H₆⁵⁺ as a ladder: a lower bound from the local energy, built term by term

An electron moves around these fixed nuclei, with positions (x, y, z) in bohr:
  1: charge 1 at (2.4, 1.2, 0)
  2: charge 1 at (2.4, −1.2, 0)
  3: charge 1 at (0, 1.2, 0)
  4: charge 1 at (0, −1.2, 0)
  5: charge 1 at (−2.4, 1.2, 0)
  6: charge 1 at (−2.4, −1.2, 0)
E is the ground-state energy. In atomic units, without the constant repulsion between the nuclei, H = −∇²/2 + V, where V is the sum over the nuclei of −(charge)/(distance from the nucleus). Write Δ for ∇².
A variational calculation with many Gaussians gives E ≈ −2.5104 (computed). The task is to prove a lower bound without a basis set.

Terms that are alike share a coefficient, and are written as sums:
  Σ is over all the nuclei
  Σ_A is over nuclei 1, 2, 5 and 6
  Σ_B is over nuclei 3 and 4
  Σ_K is over the pairs (1, 2) and (5, 6), 2.4 apart
  Σ_L is over the pairs (1, 3), (2, 4), (5, 3) and (6, 4), 2.4 apart
  Σ_M is over the pair (3, 4), 2.4 apart
  Σ_N is over the pairs (1, 4), (2, 3), (5, 4) and (6, 3), 3.4 apart
  Σ_T is over the triples (1, 2, 3), (2, 1, 4), (5, 6, 3) and (6, 5, 4)
  Σ_U is over the triples (1, 3, 4), (2, 4, 3), (5, 3, 4) and (6, 4, 3)
Inside a sum, a, b and d are the electron's distances from the first, second and third nucleus. So |∇a| = 1 and Δa = 2/a, and c = ∇a·∇b is the cosine of the angle between the directions to the two nuclei. Also r² = x² + y² + z².

The local energy of φ = exp(−S) is
  W = Hφ/φ = V + ΔS/2 − |∇S|²/2.
For any state ψ, integration by parts gives ⟨ψ|H − W|ψ⟩ = ∫|∇ψ − ψ∇φ/φ|²/2 ≥ 0, so E ≥ inf W (Barta's inequality). Here S must be finite inside the region. It may have cusps, but no kink across a surface, which would add a delta function to W. W is concave in the coefficients of S, so optimizing them is a convex problem with one constraint for each configuration, and only a few constraints are active. Adding a multiple of f to S changes W at the rate Δf/2 − ∇S·∇f. It can raise the best bound by at most its coefficient times the sum of these rates, weighted by the active constraints' Lagrange multipliers. Limits are for ε → 0⁺. Where W diverges, the constraint is that its leading coefficient is not negative, and the rates are those of that coefficient. The rates use the printed coefficients. Multipliers and optimized values are only computed. The multipliers add up to 1, apart from those where W diverges, and negligible ones are left out. “Proved” means that W ≥ the bound was verified for all configurations by interval arithmetic on boxes, with 1/r as a coordinate far away, and with each pole bounded through its coefficient. Proved bounds are rounded down, and the gaps and their percentages come from the bounds and E as printed.

Start with S = α Σ_A(a) + β Σ_B(a), a product of orbitals on all the nuclei. W's poles at the nuclei must not be negative, so α ≥ 1 and β ≥ 1. But far away all the ∇a are parallel, so |∇S|² tends to at least 36, and the best bound is only −18. S needs each cusp only near its own nucleus.

Each new term comes from a scan of simple ones, with additive constants sized from the variational calculation. Every candidate in turn is added, with all the coefficients roughly optimized, and one is picked by how close its bound comes to the computed E, with a penalty for a long formula. The other candidates shown are sampled afterwards, favouring those that gain, but leaving out any that beat it or nearly tie. Pairs of the candidates shown are tried too, though some may be skipped. A pair is kept only if it looks clearly better than those tried that include the term picked and have no tiny coefficient. The search also tries dropping a term that it added earlier, or changing any additive constant in it. These tries are reported only when they are adopted.

Round 1. About 180 candidates are tried for a term γf, including these:
  f = Σ_M(ln(0.5 + ab)), Δf = Σ_M(2a/(b(0.5 + ab)) + 2b/(a(0.5 + ab)) + 2c/(0.5 + ab) − a²/(0.5 + ab)² − b²/(0.5 + ab)² − 2abc/(0.5 + ab)²).
  f = Σ_M(ab/(0.3 + a + b)), Δf = Σ_M(2a/(b(0.3 + a + b)) + 2b/(a(0.3 + a + b)) + 2c/(0.3 + a + b) − 2a(2 + c)/(0.3 + a + b)² − 2b(2 + c)/(0.3 + a + b)² + 4ab(1 + c)/(0.3 + a + b)³).
  f = ln(0.5 Σ_A(exp(−a)) + Σ_B(exp(−a))).
  f = Σ_K(ln(a + b)), Δf = Σ_K(2/(a(a + b)) + 2/(b(a + b)) − 2(1 + c)/(a + b)²).
  f = Σ_M(ln(2 + ab)), Δf = Σ_M(2a/(b(2 + ab)) + 2b/(a(2 + ab)) + 2c/(2 + ab) − a²/(2 + ab)² − b²/(2 + ab)² − 2abc/(2 + ab)²).
With all the coefficients optimized again:
  f | best γ | bound
  Σ_M(ln(0.5 + ab)) | 1.5 | −4.16
  Σ_M(ab/(0.3 + a + b)) | 2.8 | −3.89
  ln(0.5 Σ_A(exp(−a)) + Σ_B(exp(−a))) | −1.2 | −2.59
  Σ_K(ln(a + b)) | 6.3 | −5.52
  Σ_M(ln(2 + ab)) | 3.0 | −3.75
Keep ln(0.5 Σ_A(exp(−a)) + Σ_B(exp(−a))), so that S = α Σ_A(a) + β Σ_B(a) + γ ln(0.5 Σ_A(exp(−a)) + Σ_B(exp(−a))).
With γ = −1.23, β = 0.04 and α = 0.13, E ≥ −2.596 is proved, which leaves a gap of 0.086 to the computed E.
At the optimum, the active constraints are:
  (1) (0.3, 0, 0.6), 1.4 from nuclei 3 and 4: multiplier 0.77
  (2) (2.76, 1.43, 0), 0.43 from nucleus 1: multiplier 0.23

Round 2. About 170 candidates are tried for a term δf, including these:
  f = Σ_B(a²/(1 + a)), Δf = Σ_B(6/(1 + a) − 6a/(1 + a)² + 2a²/(1 + a)³).
  f = y²/√(0.5 + r²), Δf = −7y²/((0.5 + r²)√(0.5 + r²)) + 3r²y²/((0.5 + r²)²√(0.5 + r²)) + 2/√(0.5 + r²).
  f = y²/(2 + r²)², Δf = 2/(2 + r²)² − 28y²/(2 + r²)³ + 24r²y²/(2 + r²)⁴.
  f = Σ_K(1/(a² + b²)), Δf = Σ_K(−12/(a² + b²)² + 8a²/(a² + b²)³ + 8b²/(a² + b²)³ + 16abc/(a² + b²)³).
  f = y²/(0.5 + r²)², Δf = 2/(0.5 + r²)² − 28y²/(0.5 + r²)³ + 24r²y²/(0.5 + r²)⁴.
With all the coefficients optimized again:
  f | rates at (1), (2) | weighted sum | best δ | bound
  Σ_B(a²/(1 + a)) | 0.82, −2.4 | 0.079 | 0.079 | −2.590
  y²/√(0.5 + r²) | 1.0, −0.32 | 0.70 | 0.017 | −2.582
  y²/(2 + r²)² | 0.17, 0.0098 | 0.13 | 0.44 | −2.562
  Σ_K(1/(a² + b²)) | 0.013, 0.13 | 0.040 | 0.17 | −2.587
  y²/(0.5 + r²)² | 1.1, 0.020 | 0.85 | 0.0097 | −2.587
Keep y²/(2 + r²)², so that S = α Σ_A(a) + β Σ_B(a) + γ ln(0.5 Σ_A(exp(−a)) + Σ_B(exp(−a))) + δy²/(2 + r²)².
With δ = 0.4, γ = −1.26, β = 0.02 and α = 0.127, E ≥ −2.564 is proved, which leaves a gap of 0.054.
At the optimum, the active constraints are:
  (1) (0.8, 0.52, 0.51), 1.2 from nucleus 3: multiplier 0.48
  (2) (0, 1.75, 0), 0.55 from nucleus 3: multiplier 0.38
  (3) (1, 0, 0.7), 1.7 from nuclei 3 and 4: multiplier 0.14

Round 3. About 170 candidates are tried for a term ηf, including these:
  f = Σ_T(abd/(a + b + d)³).
  f = z²/(5 + r²)², Δf = 2/(5 + r²)² − 28z²/(5 + r²)³ + 24r²z²/(5 + r²)⁴.
  f = ln(Σ(1/(3 + a)²)), for which, with m for the sum, ∇m = Σ((−2/(3 + a)³)∇a), Δm = Σ(6/(3 + a)⁴ − 4/(a(3 + a)³)) and Δf = Δm/m − |∇m|²/m².
  f = Σ_T(ln(a² + b² + d²)).
With all the coefficients optimized again:
  f | rates at (1), (2), (3) | weighted sum | best η | bound
  Σ_T(abd/(a + b + d)³) | −0.023, −0.0039, −0.027 | −0.016 | −0.90 | −2.551
  z²/(5 + r²)² | 0.0017, 0.015, −0.012 | 0.0048 | no gain (meaning under about 1% of what is left to gain)
  ln(Σ(1/(3 + a)²)) | −0.023, 0.095, 0.018 | 0.028 | 0.73 | −2.549
  Σ_T(ln(a² + b² + d²)) | 1.05, −1.55, 0.837 | 0.032 | no gain
Keep ln(Σ(1/(3 + a)²)), so that S = α Σ_A(a) + β Σ_B(a) + γ ln(0.5 Σ_A(exp(−a)) + Σ_B(exp(−a))) + δy²/(2 + r²)² + η ln(Σ(1/(3 + a)²)).
With η = 0.7, δ = 0.6, γ = −1.44, β = 0.02 and α = 0.161, E ≥ −2.551 is proved, which leaves a gap of 0.041.
At the optimum, the active constraints are:
  (1) (1.16, 0, 1.08), 2.0 from nuclei 1, 2, 3 and 4: multiplier 0.59
  (2) (0.9, 0.7, 0), 1.0 from nucleus 3: multiplier 0.23
  (3) (0, 1.51, 0), 0.31 from nucleus 3: multiplier 0.18
  (4) (2.4 + ε, 1.2, 0), on nucleus 1: εW → α − 0.74γ − 0.315η − 1 (to three digits), multiplier 0.002

Round 4. About 160 candidates are tried for a term ζf, including these:
  f = Σ_A(ln(0.5 + a²)), Δf = Σ_A(6/(0.5 + a²) − 4a²/(0.5 + a²)²).
  f = Σ_N(ln(5 + (a − b)²)), Δf = Σ_N(4(a − b)/(a(5 + (a − b)²)) − 4(a − b)/(b(5 + (a − b)²)) + 4(1 − c)/(5 + (a − b)²) + 8(a − b)²(c − 1)/(5 + (a − b)²)²).
  f = Σ_K(ln(a + b)).
  f = Σ_U(abd/(a + b + d)³).
  f = Σ_L((a − b)³), Δf = Σ_L(−6a²/b + 30a + 6b²/a − 30b − 12ac + 12bc).
Two more from the sample are left out, because their weighted sums of rates are unreliable.
With all the coefficients optimized again:
  f | rates at (1), (2), (3), (4) | weighted sum | best ζ | bound
  Σ_A(ln(0.5 + a²)) | −0.37, 1.0, −0.85, 0 | −0.14 | −0.024 | −2.547
  Σ_N(ln(5 + (a − b)²)) | 1.1, 0.31, −1.8, −0.41 | 0.40 | 0.023 | −2.541
  Σ_K(ln(a + b)) | −0.075, 0.29, −0.27, 0.42 | −0.025 | −0.096 | −2.547
  Σ_U(abd/(a + b + d)³) | −0.0267, −0.0306, 0.151, 0.0419 | 0.0045 | no gain
  Σ_L((a − b)³) | 0.36, −5.8, −17, 17 | −4.1 | −0.00024 | −2.548
Keep Σ_N(ln(5 + (a − b)²)), so that S = α Σ_A(a) + β Σ_B(a) + γ ln(0.5 Σ_A(exp(−a)) + Σ_B(exp(−a))) + δy²/(2 + r²)² + η ln(Σ(1/(3 + a)²)) + ζ Σ_N(ln(5 + (a − b)²)).
With ζ = 0.023, η = 0.7, δ = 0.4, γ = −1.46, β = 0.016 and α = 0.162, E ≥ −2.542 is proved, which leaves a gap of 0.032.
At the optimum, the active constraints are:
  (1) (1.04, 0.78, 0), 1.1 from nucleus 3: multiplier 0.41
  (2) (0.7, 0, 1.3), 1.9 from nuclei 3 and 4: multiplier 0.3
  (3) (0, 1.87, 0), 0.67 from nucleus 3: multiplier 0.25
  (4) (0, 0.43, 0), 0.77 from nucleus 3: multiplier 0.04
  (5) (ε, 1.2, 0), on nucleus 3: εW → β − 0.823γ − 0.282η − 0.822ζ − 1 (to three digits), multiplier 0.17

Round 5. About 160 candidates are tried for a term κf, including these:
  f = Σ_L(ln(0.5 + (a − b)²)), Δf = Σ_L(4(a − b)/(a(0.5 + (a − b)²)) − 4(a − b)/(b(0.5 + (a − b)²)) + 4(1 − c)/(0.5 + (a − b)²) + 8(a − b)²(c − 1)/(0.5 + (a − b)²)²).
  f = ln(Σ(1/(1 + a²))), for which, with m for the sum, ∇m = Σ((−2a/(1 + a²)²)∇a), Δm = Σ(8a²/(1 + a²)³ − 6/(1 + a²)²) and Δf = Δm/m − |∇m|²/m².
  f = ln(Σ(exp(−2a))), for which, with m for the sum, ∇m = Σ((−2 exp(−2a))∇a), Δm = Σ((4 − 4/a) exp(−2a)) and Δf = Δm/m − |∇m|²/m².
  f = Σ_N(ln(2 + (a − b)²)), Δf = Σ_N(4(a − b)/(a(2 + (a − b)²)) − 4(a − b)/(b(2 + (a − b)²)) + 4(1 − c)/(2 + (a − b)²) + 8(a − b)²(c − 1)/(2 + (a − b)²)²).
  f = Σ_K(1/(a² + b²)).
With all the coefficients optimized again:
  f | rates at (1), (2), (3), (4), (5) | weighted sum | best κ | bound
  Σ_L(ln(0.5 + (a − b)²)) | 6.2, 1.4, −0.045, −3.3, −1.5 | 2.6 | 0.0013 | −2.539
  ln(Σ(1/(1 + a²))) | −0.069, 0.44, 0.071, −0.37, 0 | 0.11 | 0.011 | −2.540
  ln(Σ(exp(−2a))) | 0.44, 1.6, 0.11, −0.75, −1.9 | 0.33 | 0.035 | −2.536
  Σ_N(ln(2 + (a − b)²)) | −0.47, 1.7, −1.2, −0.98, −1.0 | −0.19 | no gain
  Σ_K(1/(a² + b²)) | −0.047, 0.041, 0.052, −0.00043, 0 | 0.0060 | no gain
Keep ln(Σ(exp(−2a))), so that S = α Σ_A(a) + β Σ_B(a) + γ ln(0.5 Σ_A(exp(−a)) + Σ_B(exp(−a))) + δy²/(2 + r²)² + η ln(Σ(1/(3 + a)²)) + ζ Σ_N(ln(5 + (a − b)²)) + κ ln(Σ(exp(−2a))).
With κ = 0.04, ζ = 0.02, η = 0.7, δ = 0.4, γ = −1.57, β = 0.022 and α = 0.148, E ≥ −2.538 is proved, which leaves a gap of 0.028.

So far, S = 0.148 Σ_A(a) + 0.022 Σ_B(a) − 1.57 ln(0.5 Σ_A(exp(−a)) + Σ_B(exp(−a))) + 0.4y²/(2 + r²)² + 0.7 ln(Σ(1/(3 + a)²)) + 0.02 Σ_N(ln(5 + (a − b)²)) + 0.04 ln(Σ(exp(−2a)))
gives E ≥ −2.538. The gap is 1.1% of the binding energy, −E.

The search went further. Those steps are left out, as each gained little or was not proved, but they did lead to a better bound. The best one proved is E ≥ −2.534, which leaves a gap of 0.024, and comes from
  S = 0.1627 Σ_A(a) + 0.0085 Σ_B(a) − 1.607 ln(0.5 Σ_A(exp(−a)) + Σ_B(exp(−a))) + 0.47y²/(2 + r²)² + 0.87 ln(Σ(1/(3 + a)²)) + 0.024 Σ_N(ln(5 + (a − b)²)) + 0.034 ln(Σ(exp(−2a))) − 0.01y²/(0.5 + r²)².